The lowest energy per electron in the attractive Hubbard model on the edge-centred cubic lattice

Spin-½ electrons move on an infinite three-dimensional lattice with sites A, B, C and D in each cell. Each cell's bonds, with the far end's cell offset in brackets, are A–B, A–C, A–D, B–A(1,0,0), C–A(0,1,0), D–A(0,0,1). Coordination numbers are 6 for A, and 2 for B, C and D.

  H = −Σ_bonds t T_ij + Σ_sites U d_i,

with T_ij = Σ_σ (c†_iσ c_jσ + h.c.), n_i = n_i↑ + n_i↓ and d_i = n_i↑ n_i↓. Here t = 1 and U = −2. What is the least x = x_c for which H + xN ≥ 0 at every electron number N? Then −x_c is the infimum of the energy per electron.

Bounds are rounded outwards (lower ones down, upper ones up), and Lanczos's values of Δ up; a tiny safety margin can shift even round values. Percentages come from the printed bounds.

A lower bound on x_c. A pair of energy Δ shows that x_c ≥ −Δ/2. At wave vector k the one-electron levels solve ε⁴ − (6 + 2 cos k₁ + 2 cos k₂ + 2 cos k₃)ε² = 0. Apply 3 c†_A↑ c†_A↓ + c†_B↑ c†_B↓ + c†_C↑ c†_C↓ + c†_D↑ c†_D↓, summed over the cells R with phase exp(ik·R) at k = (0, 0, 0), to the empty lattice. Lanczos's recursion from this state has the diagonal elements −2, 0, 0, 0, 0 and squared couplings 16, 12, 20/3, 308/15. Two vectors give Δ = −1 − √(1 + 16) ≤ −5.1231, and further ones −5.9999, −6.1800 and −6.4063.
A larger basis has every configuration, up to translation, that H reaches in a few steps from a pair within one site. With 112 of them, the lowest Δ is about −6.213 at k = (0, 0, 0), −6.128 at (0, 0, π/2), −6.034 at (0, 0, π), −5.804 at (0, π, π), −5.733 at (2π/3, 2π/3, 2π/3), −5.653 at (π, π, π/2) and −5.448 at (π, π, π). At k = (0, 0, 0) the proved bounds are:
steps | configurations | x_c is at least
1 | 16 | 2.5615
2 | 52 | 2.9999
3 | 112 | 3.1065
4 | 268 | 3.2040
6 | 780 | 3.2982
One electron at k = (0, 0, 0) has energy at most −3.4641, so x_c ≥ 3.4641, which is better.

An upper bound. Spread the terms of one cell of H + xN over equivalent places in a cluster operator h. The whole is then a positive sum of symmetric copies of h, so if the empty state is lowest in each, it is an exact ground state. The table has the least x for which this was proved, with each type of term's total shared equally and with the shares optimized. The equivalent sites are B ~ C ~ D. Sites are named by position, so B100 is site B of cell (1,0,0).
row | sites | bonds | equal weights | optimized | excess over 3.4641 | seconds
(a) | A000 B000 | 1 | 4.001 | 4.001 | 15% | <0.1
(b) | A000 B000 C000 | 2 | 3.912 | 3.912 | 13% | <0.1
(c) | A000 B000 A100 | 2 | 3.802 | 3.802 | 9.8% | <0.1
(d) | A000 B000 C000 D000 | 3 | 3.849 | 3.849 | 11% | <0.1
(e) | A000 B000 C000 A010 | 3 | 4.092 | 3.765 | 8.7% | <0.1
(f) | B010 C100 A110 B110 C110 | 4 | 3.802 | 3.802 | 9.8% | <0.1
(g) | A000 B000 C000 A010 A100 | 4 | 3.985 | 3.703 | 6.9% | <0.1
(h) | B011 C101 D110 A111 B111 C111 | 5 | 3.765 | 3.765 | 8.7% | 0.1
(i) | A000 B000 C000 D000 A001 A010 | 5 | 4.357 | 3.683 | 6.3% | 0.2
(j) | B011 C101 D110 A111 B111 C111 D111 | 6 | 3.735 | 3.735 | 7.8% | 0.3
(k) | A000 B000 C000 A010 B010 A100 C100 A110 | 8 | 3.653 | 3.653 | 5.5% | 2
(l) | A011 B011 C101 D110 A111 B111 C111 D111 | 7 | 4.584 | 3.674 | 6.1% | 3

Row (a), with sites numbered from 1 as listed, has bonds 12. At x = 4.01, take
  h = −6 T_12 − 2 d_1 − 6 d_2 + 4.01 n_1 + 12.03 n_2.
With 1, 2, … electrons the lowest levels are all positive: about 0.80, 0.03, 13.73, 24.08. So x_c ≤ 4.01. The table's 4.001 has a separate certificate, not shown, with less rounded coefficients.

Row (b) has bonds 12 13. At x = 3.92, take
  h = −6(T_12 + T_13)/2 − 2 d_1 − 6(d_2 + d_3)/2 + 3.92 n_1 + 11.76(n_2 + n_3)/2.
The levels are all positive: about 0.55, 0.02, 5.28, 9.01, 16.69, 23.36. So x_c ≤ 3.92. The table's 3.912 has a separate certificate.

Row (e) has bonds 12 13 34. At x = 3.77, take
  h = −1.606 T_12 − 3 T_13 − 1.394 T_34 − 2.461 d_1 + 0.461 d_4 − 1.338 d_2 − 4.662 d_3 + 3.355 n_1 + 0.415 n_4 + 2.897 n_2 + 8.413 n_3.
The levels are all positive: about 0.005, 0.008, 0.61, 1.38, 4.74, 7.24, 16.08, 22.16. So x_c ≤ 3.77. The table's 3.765 has a separate certificate.

Row (g) has bonds 12 13 25 34. At x = 3.71, take
  h = −3.592(T_12 + T_13)/2 − 2.408(T_25 + T_34)/2 − 1.627 d_1 − 0.373(d_4 + d_5)/2 − 6(d_2 + d_3)/2 + 2.433 n_1 + 1.277(n_4 + n_5)/2 + 11.13(n_2 + n_3)/2.
The levels are all positive: about 0.10, 0.008, 0.31, 0.51, 1.51, 2.14, 7.45, 11.26, 17.07, 21.68. So x_c ≤ 3.71. The table's 3.703 has a separate certificate.

Result: 3.4641 ≤ x_c ≤ 3.653. So no larger complex can lie more than 0.1889 per electron below the best of the trial states. The upper bound comes from row (k), by a separate certificate that is not shown.